A moment hierarchy for spins 1 on a polyhedron of 20 triangles and 8 quadrilaterals

All 20 sites have spin s = 1. H = Σ J Sᵢ·Sⱼ over 46 bonds:
J = 1 on the path 1–2–…–20, 1–3, 1–10, 1–19, 2–4, 2–9, 3–18, 3–19, 4–18, 5–8, 5–9, 6–8, 6–18, 7–13, 7–17, 8–13, 9–12, 9–13, 10–12, 11–14, 11–19, 12–14, 13–16, 15–19, 15–20, 16–20, 17–20, 18–20
It has 3.5×10⁹ states and 8 site symmetries. Enclose its ground-state energy E₀.

Bounds are rounded outwards (lower ones down, upper ones up). Gaps and percentages come from the printed bounds.

Luttinger–Tisza. As a matrix, J + diag(μ) ⪰ 0 for μ = 2.37 on {1,4,5,7,10,14,15,17}, 3.57 on {2,6,11,16}, 1.57 on {3,8,12,20} and 3.35 on {9,13,18,19}. Then H + ½Σ μSᵢ² is a sum of squares, and E₀ ≥ −½Σ μ s(s+1) = −½(8×2.37×2 + 4×3.57×2 + 4×1.57×2 + 4×3.35×2) ≥ −52.920. With s² instead, unentangled states have ⟨H⟩ ≥ −26.460.

Or split H into solvable pieces and their symmetry images, and add up the minima. S(A) sums the spins on the sites A:
  0.5 S(1,9)·S(2,10) ≥ −0.5×2×(2 + 1) = −3 [8 images]
  0.25 S(1,2,3)² ≥ 0 [8 images]
  0.25 S(1,3,19)² ≥ 0 [8 images]
  0.25 S(3,18,19)² ≥ 0; likewise S(8,9,13)², S(9,12,13)² and S(18,19,20)²
Pairs in several pieces get their full J: 2×0.5 = 1 on 1–2, 1–3, 1–10, 1–19, 2–3, 2–9, 3–18, 9–13 (and pairs equivalent by symmetry). Subtract the squares' s(s+1) terms, 15×2 = 30. So E₀ ≥ −8×3 − 30 = −54. Luttinger–Tisza's optimum would make 0.5 S(1,9)·S(2,10) ≈ −3.77, below its minimum.

Singlets on 1–3, 2–4, 5–8, 6–18, 7–17, 9–13, 10–12, 11–14, 15–19, 16–20 give E₀ ≤ −10×2 = −20.

Matrix-product states of spin 1 keeping 10, 30, 100 and 300 multiplets (44 s) certify E₀ ≤ −32.686, −33.687, −34.185 and −34.395. From below, minimize ⟨H⟩ over moments that obey ⟨O†O⟩ ≥ 0 for O in a growing span of operators, and two commutator conditions that any ground state meets. Quadratics are Sᵢ·Sⱼ, Sᵢ×Sⱼ and the symmetric traceless tensors SᵢᵃSⱼᵇ (also with i = j). Gaps are relative to the best trial energy, −34.395:
  the identity and the 20 spins, which is Luttinger–Tisza with the best μ (33 moments, <0.1 s): E₀ ≥ −52.817, gap 54%
  + quadratics on the 46 bonds (545 moments, 0.2 s): E₀ ≥ −36.768, gap 6.9%
  + quadratics on 120 pairs within distance 2 (2017 moments, 4 s): E₀ ≥ −36.294, gap 5.5%
  + quadratics on all 190 pairs (2441 moments, 15 s): E₀ ≥ −36.186, gap 5.2%
  + ⟨[H, Sᵢ·Sⱼ×Sₖ]⟩ = 0 (2441 moments, 18 s): E₀ ≥ −36.153, gap 5.1%
  + ⟨[O†, [H, O]]⟩ ≥ 0 (2441 moments, 58 s): E₀ ≥ −35.962, gap 4.6%
So −1.7981 ≤ E₀/20 ≤ −1.7197. Entanglement gains at least −26.46 + 34.395 = 7.935, and the enclosure's width, 1.567, is 20% of that.

The quadratics gain 16.631 in reaching −36.186. That bound falls to −37.745 (9% of the gain lost) without Sᵢ·Sⱼ, falls to −43.942 (47% of the gain lost) without Sᵢ×Sⱼ and falls to −36.194 (under 1% of the gain lost) without the tensors.

Uncertified mean ⟨Sᵢ·Sⱼ⟩ in the last relaxation (trial state in brackets), for 60 of the 190 pairs:
  distance 1: −1.007 (−1.094) on 8 pairs like 1–2, −0.120 (0.516) on 8 pairs like 1–3, −1.439 (−1.482) on 4 pairs like 1–10, −0.896 (−1.039) on 8 pairs like 1–19, −0.722 (−1.007) on 4 pairs like 2–3, −1.225 (−1.118) on 4 pairs like 2–9, −0.850 (−1.037) on 8 pairs like 3–18
  distance 2: 0.557 (0.618) on 4 pairs like 1–4
  distance 3: −0.503 (−0.658) on 8 pairs like 1–5
  distance 4: −0.093 (−0.426) on 4 pairs like 1–7
The pieces' gap of 57% arises as the trial state's unrounded correlations give 0.5 S(1,9)·S(2,10) ≈ −2.37 against −3, 0.25 S(1,2,3)² ≈ 0.71 against 0, 0.25 S(1,3,19)² ≈ 0.72 against 0 and 0.25 S(3,18,19)² ≈ 0.78 against 0.

With ⟨H⟩ at most the trial energy, quadratics and commutators certify that in any ground state ⟨Sᵢ·Sⱼ⟩, averaged over the 8 pairs like 1–3, is in [−1.116, 0.86], which leaves its sign open. Likewise S(S+1) ≤ 10, so the total spin is at most 2.